Diffusion coefficient of an exclusion process with neighbour-dependent hopping

Each site of an infinite chain is empty (0) or holds a particle (1). Strings of adjacent sites change at these rates:
0100 ⇌ 0010: 1 both ways
0101 ⇌ 0011: 2 both ways
1100 ⇌ 1010: 2 both ways
1101 ⇌ 1011: 1 both ways
In equilibrium the sites are independent, and 0, 1 have probabilities 3/4, 1/4. Particles are conserved, so there is no gap: if nothing else is conserved, hydrodynamics predicts that a wave of small wave number k relaxes at the rate Dk². Bound the Green–Kubo coefficient D.

Bounds are rounded outwards (lower ones down, upper ones up). Percentages come from the printed bounds, and the one after “at least” is rounded down.

The density is 1/4, and the particle number's variance per site is χ = 3/16. By the Varadhan–Spohn formula, Dχ is the infimum of ΣPc(d + δG)². The sum is over the forward moves, of probability P, rate c and particle displacement d, and δG is the change in any weighted count G of local patterns. G = 0 gives Dχ ≤ (27/256) + (9/256)(2) + (9/256)(2) + (3/256) = 33/128, so D ≤ 11/8.

Upper bounds. Let N count a pattern, with * for any site. Scaling one count optimally removes b²/A, where b = ΣPc·d·δG and A = ΣPc·δG². For G = N(1*11) − N(11*1), the flux Pc, in units of 1/32768, splits by (d, δG) as (1, −1): 1890, (1, 0): 5667, (1, 1): 756, (1, 2): 135. The distinct gains from a pattern of up to 4 sites that contains no 0, alone or less its mirror image:
G | b | A | D ≤
N(1*11) | −27/2048 | 387/8192 | 1.356
N(1*11) − N(11*1) | −27/1024 | 0.09723 | 1.337

Lower bounds. Take other reversible rates a, of either sign, on the same moves, such that forward minus backward rates in a window equal h(window less its last site) − h(window less its first). Then ΣPa·δG = 0 for every G, and Cauchy–Schwarz gives Dχ ≥ (ΣPad)²/Σ(Pa²/c).
With each rule padded to 4 sites, take a = 3 for 0100→0010, 4 for 0101→0011, 4 for 1100→1010, 5 for 1101→1011. Then h = 3[*1*] + [*11] − [1*1] + [11*], where brackets test a pattern. So Dχ ≥ (21/32)²/(231/128), and D ≥ 14/11.
With each rule padded to 6 sites, take a = 14 for 001000→000100, 16 for 001001→000101, 16 for 101000→100100, 18 for 101001→100101, 25 for 001010→000110, 17 for 001011→000111, 27 for 101010→100110, 19 for 101011→100111, 25 for 011000→010100, 27 for 011001→010101, 17 for 111000→110100, 19 for 111001→110101, 26 for 011010→010110, 18 for 011011→010111, 18 for 111010→110110, 10 for 111011→110111. Then h = 14[**1**] + 2[**1*1] + 11[**11*] − 10[**111] − 2[*1**1] − 9[*1*1*] + 10[*1*11] + 11[*11**] − 10[*111*] − 2[1**1*] + 2[1*1**] + 10[11*1*] − 10[111**]. So Dχ ≥ (447/128)²/(25449/512), and D ≥ 1.308.

Optimizing over all patterns, or all such rates, within a window:
sites | independent choices of a | D ≥ | D ≤ | seconds
2 | – | – | 1.375 | 0.01
3 | – | – | 1.375 | <0.01
4 | 2 | 1.272 | 1.3369 | <0.01
5 | – | – | 1.33599 | 0.01
6 | 4 | 1.308 | 1.33557 | 0.03
7 | – | – | 1.33554 | 0.1
8 | 10 | 1.3340 | 1.33553 | 0.7
10 | 32 | 1.33532 | – | 2

So 1.33532 ≤ D ≤ 1.33553, a width of 0.016% of the upper bound. The uncorrelated estimate G = 0 is too high by at least 2.9%. With the same rates at other densities (a on 8 sites, G on 7):
density | bound from G = 0 | D ≥ | D ≤
1/28 | 1.069 | 1.067 | 1.068
1/10 | 1.180 | 1.170 | 1.171
1/2 | 1.500 | 1.427 | 1.431
3/4 | 1.375 | 1.334 | 1.336